The magnetization curve of the spin-(½, 1, ½) Heisenberg trimerized chain

Each cell n ∈ ℤ has spins aₙ, bₙ and cₙ of lengths ½, 1 and ½ (ħ = 1), and

H = H₀ − h Sᶻ_total, with H₀ = Σₙ [aₙ·bₙ + bₙ·cₙ + 1.5 cₙ·aₙ₊₁].

Bound M, the ground state's Sᶻ per cell, for h ≥ 0.

Bounds on energies, M and h are rounded outwards (lower ones down, upper ones up). Widths come from the printed bounds.

Let e(h) be the ground-state energy per cell. At h = 2.25, the translates of

K = 0.24 a₁·b₁ + 0.76 a₂·b₂ + 0.4 b₁·c₁ + 0.6 b₂·c₂ + 1.12 c₁·a₂ + 0.38 c₂·a₃ − 0.26 aᶻ₁ − 1.69 aᶻ₂ − 0.3 aᶻ₃ − 0.68 bᶻ₁ − 1.57 bᶻ₂ − 1.24 cᶻ₁ − 1.01 cᶻ₂

add up to H. The lowest sectors of K begin at −3.642 for total Sᶻ = 3/2 (47 states), −3.636 for 5/2 (23), −3.558 for 7/2 (7) and −3.125 for 9/2 (1). So e(2.25) ≥ −3.642.

Below, L ≤ e comes in the same way from clusters of up to ten spins, with optimized weights. These are separate certificates, which are not printed, and L(2.25) = −3.62821 improves on the bound from K. A matrix-product state with ⟨H₀⟩ ≤ ε and magnetization m (both rounded safely) gives e ≤ U = ε − hm, rounded up. Reversing all spins shows that M ≥ 0 for h > 0. A ground state at h is a trial state at h′, so (h′ − h)M ≤ U(h) − L(h′), and the best h′ on each side gives the last column. A cluster certificate proves M = 2 for h > 3.001.

h | ε | m | U | L | proved M
0 | −2.2126 | 0 | −2.2126 | −2.2177 | within ±0.050
0.25 | −2.2126 | 0 | −2.2126 | −2.225 | 0 to 0.16
0.5 | −2.1296 | 0.1826 | −2.2209 | −2.251 | 0.006 to 0.46
0.75 | −1.9515 | 0.4718 | −2.3053 | −2.335 | 0.21 to 0.68
1 | −1.7862 | 0.6624 | −2.4486 | −2.474 | 0.45 to 0.84
1.25 | −1.5941 | 0.8325 | −2.6347 | −2.658 | 0.64 to 0.99
1.5 | −1.3733 | 1 | −2.8733 | −2.882 | 0.86 to 1.01
1.75 | −1.3733 | 1 | −3.1233 | −3.1269 | 0.965 to 1.010
2 | −1.3733 | 1 | −3.3733 | −3.3759 | 0.985 to 1.020
2.25 | −1.3733 | 1 | −3.6233 | −3.62821 | 0.99 to 1.10
2.5 | −0.8908 | 1.1979 | −3.8855 | −3.898 | 1.02 to 1.38
2.75 | −0.2227 | 1.4524 | −4.2168 | −4.229 | 1.27 to 1.64
3 | 1.37501 | 2 | −4.62499 | −4.62501 | 1.58 to 2
3.25 | 1.375 | 2 | −5.125 | −5.125 | 2

The trial energy −2.2126 exceeds L(0.5) by at most 0.0384, so M ≤ 0.0384/(0.5 − h) below 0.5. For 0 < h ≤ 0.1875, this keeps M within 0 to 0.13. The trial state at h = 0 has, averaged over n, ⟨aₙ·bₙ⟩ = −0.878, ⟨bₙ·cₙ⟩ = −0.878 and ⟨cₙ·aₙ₊₁⟩ = −0.304.

The trial energy −1.3733 − h exceeds L(1.5) by at most 0.0087 and L(2.25) by at most 0.00491, so 1 − 0.0087/(h − 1.5) ≤ M ≤ 1 + 0.00491/(2.25 − h) in between. For 1.6875 ≤ h ≤ 2.0625, this keeps M within 0.953 to 1.027, where 1 is 1/2 of saturation. The trial state at h = 1.5 has, averaged over n, ⟨aᶻₙ⟩ = 0.059, ⟨bᶻₙ⟩ = 0.881, ⟨cᶻₙ⟩ = 0.059, ⟨aₙ·bₙ⟩ = −0.221, ⟨bₙ·cₙ⟩ = −0.221 and ⟨cₙ·aₙ₊₁⟩ = −0.620.

At h = 2, the rows 1.75 and 2.25 give (−3.1269 + 3.3733)/0.25 ≤ M ≤ (−3.3733 + 3.62821)/0.25. That interval depends on the cluster (a run of sites in the order a₁, b₁, c₁, a₂, …) as follows. The row a₁…a₃ beats the −3.642 of K on the same cluster, because K has simple weights in place of the optimal ones.

best of up to three clusters of each length, by the sum of both L | L(1.75) | L(2.25) | M(2) | width, as a part of saturation | time
a₁…a₂ | −3.278 | −3.691 | 0.38 to 1.28 | 45% | 0.03 s
a₁…b₂ | −3.158 | −3.661 | 0.86 to 1.16 | 15% | 0.06 s
b₁…a₃ | −3.154 | −3.653 | 0.87 to 1.12 | 13% | 0.1 s
a₁…a₃ | −3.137 | −3.638 | 0.94 to 1.06 | 6.0% | 0.2 s
a₁…b₃ | −3.1307 | −3.634 | 0.970 to 1.043 | 3.7% | 0.4 s
b₁…a₄ | −3.1302 | −3.6302 | 0.972 to 1.028 | 2.8% | 1 s
first table (up to 10 spins) | −3.1269 | −3.62821 | 0.985 to 1.020 | 1.8% | 2 s

The rounded table can't prove an exactly flat plateau, but it limits how wide one can be. A state of magnetization M has ⟨H₀⟩ ≥ L + hM for every row of the first table. To be a ground state it must lie at or below every trial energy, which is possible only between the fields listed here for chosen values of M.

M | ⟨H₀⟩ ≥ | lowest h | highest h
0 | −2.2177 | 0 | (−2.1296 + 2.2177)/0.1826 ≤ 0.49
1 | −1.3759 | (−1.3759 + 1.5941)/(1 − 0.8325) ≥ 1.30 | (−0.8908 + 1.3759)/(1.1979 − 1) ≤ 2.46